Bounds from closed walks for the Hubbard model on the tetragonal lattice at n = 1

Spin-½ electrons move on an infinite three-dimensional lattice. The bond vectors, in the lattice basis, are of two types:
  α (in the layers): (1,0,0), (0,1,0), with t = 1
  β (between layers): (0,0,1), with t = 0.7
Each site has six bonds.

  H = −Σ_bonds t T_ij + Σ_sites U d_i,

with T_ij = Σ_σ (c†_iσ c_jσ + h.c.), n_i = n_i↑ + n_i↓ and d_i = n_i↑ n_i↓. Here U = 16. There is n = 1 electron per site, and e is the ground-state energy per site. What do closed walks prove about e and ⟨d⟩?

Bounds are rounded outwards (lower ones down, upper ones up). Gaps come from the printed bounds.

The Langer–Mattis bound. The lattice is bipartite, so averaging over particle–hole conjugation makes every ⟨n_iσ⟩ = ½. Then b_iσ = (2n_i,−σ − 1)c_iσ has {b, b†} = 1 and ⟨{c, b†}⟩ = 0, so c and b obey Pauli's principle as two orbitals would. Since d = (c†b + b†c)/4 + n_σ/2, H is quadratic in them apart from U/4 per site, and a level ε of the hopping matrix gives the block [[ε, 2], [2, 0]] for each spin. Filling the negative levels gives
  e ≥ 4 − avg √(ε² + 16),
where avg is the mean over that matrix's spectrum. The Fermi sea in a staggered magnetic field ±Δ has ⟨d_i⟩ = ¼ − m_i², m_i being its staggered shift of ⟨n_i↑⟩. With |U|m² ≥ 2Δm − Δ²/|U|,
  e ≤ 4 + Δ²/16 − avg √(ε² + Δ²).

The band is ε = −2 cos k₁ − 2 cos k₂ − 1.4 cos k₃. Let w count the walks of j steps to each site, weighted by the product of their t. Then Σw², averaged over the start, is M_2j = avg ε^2j.
  From the origin, by j:
    1: 1 on (−1,0,0), (0,−1,0), (0,1,0), (1,0,0); 0.7 on (0,0,−1), (0,0,1). Σw² = 4.98.
    2: 4.98 on (0,0,0); 2 on (−1,−1,0), (−1,1,0), (1,−1,0), (1,1,0); 1.4 on (−1,0,−1), (−1,0,1), (0,−1,−1), (0,−1,1), (0,1,−1), (0,1,1), (1,0,−1), (1,0,1); 1 on (−2,0,0), (0,−2,0), (0,2,0), (2,0,0); 0.49 on (0,0,−2), (0,0,2). Σw² = 60.9606.
    3: 11.94 on 4 sites; 9.429 on (0,0,−1), (0,0,1); 4.2 on 8 sites; 3 on 8 sites; 2.1 on 8 sites; 1.47 on 8 sites; 1 on 4 sites; 0.343 on (0,0,−3), (0,0,3). Σw² ≈ 1018.0.
    4: 60.9606 on (0,0,0); 35.76 on 4 sites; 29.316 on 8 sites; 21.88 on 4 sites; 12.7204 on (0,0,−2), (0,0,2); 8.4 on 16 sites; 6 on 4 sites; 5.88 on 8 sites; 4 on 8 sites; 2.94 on 8 sites; 2.8 on 8 sites; 1.372 on 8 sites; 1 on 4 sites; 0.2401 on (0,0,−4), (0,0,4). Σw² ≈ 19774.
Carried on to j = 6, this gives M_2 = 4.98, M_4 = 60.9606, M_6 ≈ 1018.0, M_8 ≈ 19774, M_10 ≈ 419130 and M_12 ≈ 9398900. Numbers marked ≈ are rounded from exact fractions, which the later steps use.

In x = ε², the square root has negative even derivatives and positive odd ones. So Gauss's quadrature overestimates its mean, and Radau's, with an extra node at x = 0, underestimates it.
  One Gauss node, at M_2: e ≥ 4 − √(4.98 + 16) ≥ −0.5804.
  One Radau node, at M_4/M_2 ≈ 12.241 with weight M_2²/M_4 ≈ 0.40683, and Δ = 7.7: 4 + 3.705625 − (0.59317) × 7.7 − (0.40683)√(12.241 + 59.29) gives e ≤ −0.3025.
More nodes are zeros of the orthogonal polynomials P_(j+1) = εP_j − a_j P_(j−1), with a_j = 4.98, 60267/8300, ≈7.5156, ≈7.1511, ≈7.3418, ≈7.2508. An equation with ≈ has rounded coefficients, and the nodes solve the exact one. Each sum is of weight × square root, and its bound is certified from unrounded values.
  Gauss, to M_6: x² − 19.757x + 37.428 ≈ 0 at 2.12244 and 17.63423; 0.81578 × 4.25705 + 0.18422 × 5.79950 ≈ 4.54120, so e ≥ −0.5412.
  Radau, to M_8, Δ = 7.7: x² − 26.908x + 124.96 ≈ 0 at 5.96775 and 20.94002; 0.41551 × 7.70000 + 0.48484 × 8.07823 + 0.09965 × 8.95712 ≈ 8.00865, so e ≤ −0.3030.
  Gauss, to M_10: x³ − 34.25x² + 270.01x − 274.79 ≈ 0 at 1.19148, 10.00349 and 23.05461; 0.65898 × 4.14626 + 0.28099 × 5.09936 + 0.06003 × 6.24937 ≈ 4.54032, so e ≥ −0.5404.
  Radau, to M_12, Δ = 7.7: x³ − 41.5x² + 465.12x − 1180.9 ≈ 0 at 3.58856, 13.45521 and 24.45664; 0.31883 × 7.70000 + 0.46777 × 7.92960 + 0.17432 × 8.52908 + 0.03908 × 9.15132 ≈ 8.00864, so e ≤ −0.3030.
Walks of 16, 24 or 32 steps give −0.5403 ≤ e ≤ −0.3030, in 0.1 s. By Radau's rule the lower formula is at most −0.5402.

Anderson's bound instead spreads one cell of H − μN over equivalent terms of an operator h on the sites 011 101 110 111 121 211, numbered from 1, and takes its lowest level over all particle numbers. Sites are named by position, so 100 is the site at (1,0,0). The best weights, at μ = 7.45, round to
  h = −2(T_14 + T_24 + T_45 + T_46)/4 − 0.7 T_34 + 1.09(d_1 + d_2 + d_5 + d_6)/4 + 1.13 d_3 + 13.78 d_4 − 0.18(n_1 + n_2 + n_5 + n_6)/4 − 0.47 n_3 − 6.8 n_4.
With 0, 1, 2, … electrons the lowest levels are about 0.00, −7.02, −7.83, −8.01, −8.04, −8.063, −8.088, −7.88, −7.67, −7.46, −7.10, −6.10, 1.10. The proved minimum gives e ≥ −8.0877 + 7.45 = −0.6377.
Below, U varies, and the best bounds' gap is relative to |upper bound|.
U | Langer–Mattis | cluster | upper bound | gap
4 | −1.1888 | −1.6382 | −0.9486 | 25%
8 | −0.8637 | −1.1508 | −0.5668 | 52%
16 | −0.5403 | −0.6377 | −0.3030 | 78%
32 | −0.2981 | −0.2872 | −0.1544 | 86%
64 | −0.1539 | −0.1293 | −0.0776 | 67%
The cluster is better at U = 32 and 64. At large U the two formulas tend to −9.96/|U| and −4.98/|U|.

Thus, at U = 16, −0.5403 ≤ e ≤ −0.3030. The lower bound comes from walks of 32 steps, by a separate certificate that is not shown. Since e is concave in U with slope ⟨d⟩, the chord to U = 64 gives ⟨d⟩ ≥ (−0.1293 + 0.3030)/48 ≥ 0.003, and that to U = 8 gives ⟨d⟩ ≤ (−0.3030 + 0.8637)/8 ≤ 0.071. Uncertified, the lower formula's slope is 0.026, and a mean-field state with about the energy of the upper bound has 0.018.